The monomer–dimer gas on a two-dimensional net with coordination 3 and 5

The infinite net has sites A and B in each cell (r₁,r₂). The bonds are A–A(0,1), A–B, A–B(−1,0), A–B(0,−1) and their translates, where a bare letter means cell 0. Dimers cover bonds, no two sharing a site, with activity z = 1/4. Bound the pressure p = lim (ln Z)/N per site.

Bounds are rounded outwards (lower ones down, upper ones up). Gaps and percentages come from the printed numbers.

By Heilmann–Lieb the matching polynomial's roots are real, with squares x ≤ 4(5 − 1) = 16. So p is the mean of g(x) = ½ ln(1 + (1/4)x), whose derivatives alternate in sign. By Godsil, ⟨xᵏ⟩ counts closed walks of length 2k on the tree of self-avoiding paths.

From A, the paths of 1, 2, … steps number 5, 14, 40, 118, 334, and the closed walks of 2, 4, … steps 5, 5² + 2×4 + 3×2 = 39, 5³ + 2×5×14 + 2×4² + 3×2² + 40 = 349, then 3345 and 33433.
From B, the paths of 1, 2, … steps number 3, 12, 34, 96, 280, and the closed walks of 2, 4, … steps 3, 3² + 3×4 = 21, 3³ + 2×3×12 + 3×4² + 34 = 181, then 1707 and 16925.
With one ring of 3 bonds per cell, the mean first departs from that on the tree of all non-reversing paths at k = 3: 268 − 6×1/2 = 265.

For k = 0, 1, …, the moments mₖ = ⟨xᵏ⟩ begin 1, 4, 30, 265, 2526, 25179, 258543, 2711692. The means of (16 − x)xᵏ begin 12, 34, 215, 1714, 15237, 144321.

A Gauss, Radau or Lobatto rule replaces the spectrum by a few weighted nodes with the same moments up to order K, fixing none, one or both ends of x's range as nodes. The others are the roots of a polynomial that is orthogonal under the weight which vanishes at those ends. The rule integrates a Hermite interpolant of g, whose remainder has one sign, so rules with a node at 0 give lower bounds and the others upper bounds.
K = 1: Lobatto gives (3/4) g(0) + (1/4) g(16), so p ≥ 0.201.
   Gauss gives g(4), so p ≤ 0.347.
K = 2: Radau gives (7/15) g(0) + (8/15) g(15/2), so p ≥ 0.281.
   Radau gives (72/79) g(17/6) + (7/79) g(16) ≈ 0.2440 + 0.0713, so p ≤ 0.316.
K = 3: Lobatto gives (89/215) g(0) + 0.555651 g(215/34) + (10/329) g(16) ≈ 0 + 0.26342 + 0.02446, so p ≥ 0.2878.
   Gauss, from the roots of 14x² − 145x + 160, gives 0.6502 g(1.256) + 0.3498 g(9.101) ≈ 0.0888 + 0.2075, so p ≤ 0.2963.
K = 4: Radau, from the roots of 160x² − 2154x + 5555, gives 0.31305 g(0) + 0.43935 g(3.477) + 0.24760 g(9.9856) ≈ 0 + 0.13741 + 0.15496, so p ≥ 0.2923.
   Radau, from the roots of 1424x² − 13258x + 12051, gives 0.60136 g(1.0209) + 0.38807 g(8.2895) + 0.01057 g(16) ≈ 0.06835 + 0.21779 + 0.00851, so p ≤ 0.2947.
K = 5: Lobatto, from the roots of 12051x² − 149548x + 338159, gives 0.2891 g(0) + 0.4227 g(2.974) + 0.28455 g(9.4357) + 0.003622 g(16) ≈ 0 + 0.11749 + 0.17238 + 0.00291, so p ≥ 0.29278.
   Gauss, from the roots of 1739x³ − 28636x² + 114489x − 59711, gives 0.485257 g(0.611638) + 0.330242 g(5.33744) + 0.18450 g(10.518) ≈ 0.034523 + 0.139979 + 0.118919, so p ≤ 0.29343.
K = 6: Radau, from the roots of 59711x³ − 1163244x² + 6354213x − 8299179, gives 0.2357 g(0) + 0.3584 g(1.906) + 0.263186 g(6.71249) + 0.14271 g(10.863) ≈ 0 + 0.06983 + 0.12963 + 0.09366, so p ≥ 0.29312.
   Radau, from the roots of 1564241x³ − 24156372x² + 88069387x − 40154021, gives 0.457796 g(0.530469) + 0.32565 g(4.7722) + 0.215322 g(10.1402) + 0.001229 g(16) ≈ 0.02850 + 0.12787 + 0.13595 + 0.00099, so p ≤ 0.29331.

Gaps are relative to the last row's midpoint, p ≈ 0.293, and some odd K are skipped.
K | p ≥ | p ≤ | gap/p
6 | 0.29312 | 0.29331 | 0.065%
7 | 0.293157 | 0.293210 | 0.018%
8 | 0.293184 | 0.293201 | 0.0058%
10 | 0.2931897 | 0.2931912 | 0.00051%
12 | 0.29319017 | 0.29319031 | 4.8×10⁻⁵%
These rules and 15 exact moments took 1 s. The Mayer series begins 1/2 − 15/32 + 265/384 − 1263/1024 ≈ −0.5120, with growing terms from the second on. At K = 8, knowing only x ≤ 32 gives p ≤ 0.293205, and having no ceiling p ≤ 0.293210, which multiply the gap by 1.2 and 1.5.

The covered share of the sites is ρ = ⟨zx/(1 + zx)⟩. Its derivatives in x alternate too, and the rules without the top node are Padé approximants. These are the first few.
ρ ≤ 4z/(1 + 4z) = 0.5000
ρ ≥ 8z/(2 + 15z) ≥ 0.3478
ρ ≤ (56z + 160z²)/(14 + 145z + 160z²) ≤ 0.3984
ρ ≥ (640z + 3816z²)/(160 + 2154z + 5555z²) ≥ 0.3810
ρ ≤ (6956z + 62374z² + 59711z³)/(1739 + 28636z + 114489z² + 59711z³) ≤ 0.3868
K = 12 gives 0.3853531 ≤ ρ ≤ 0.3853549. The Bethe approximation, which ignores rings, gives p ≈ 0.29375, and that lies 0.19% of p above the upper bound.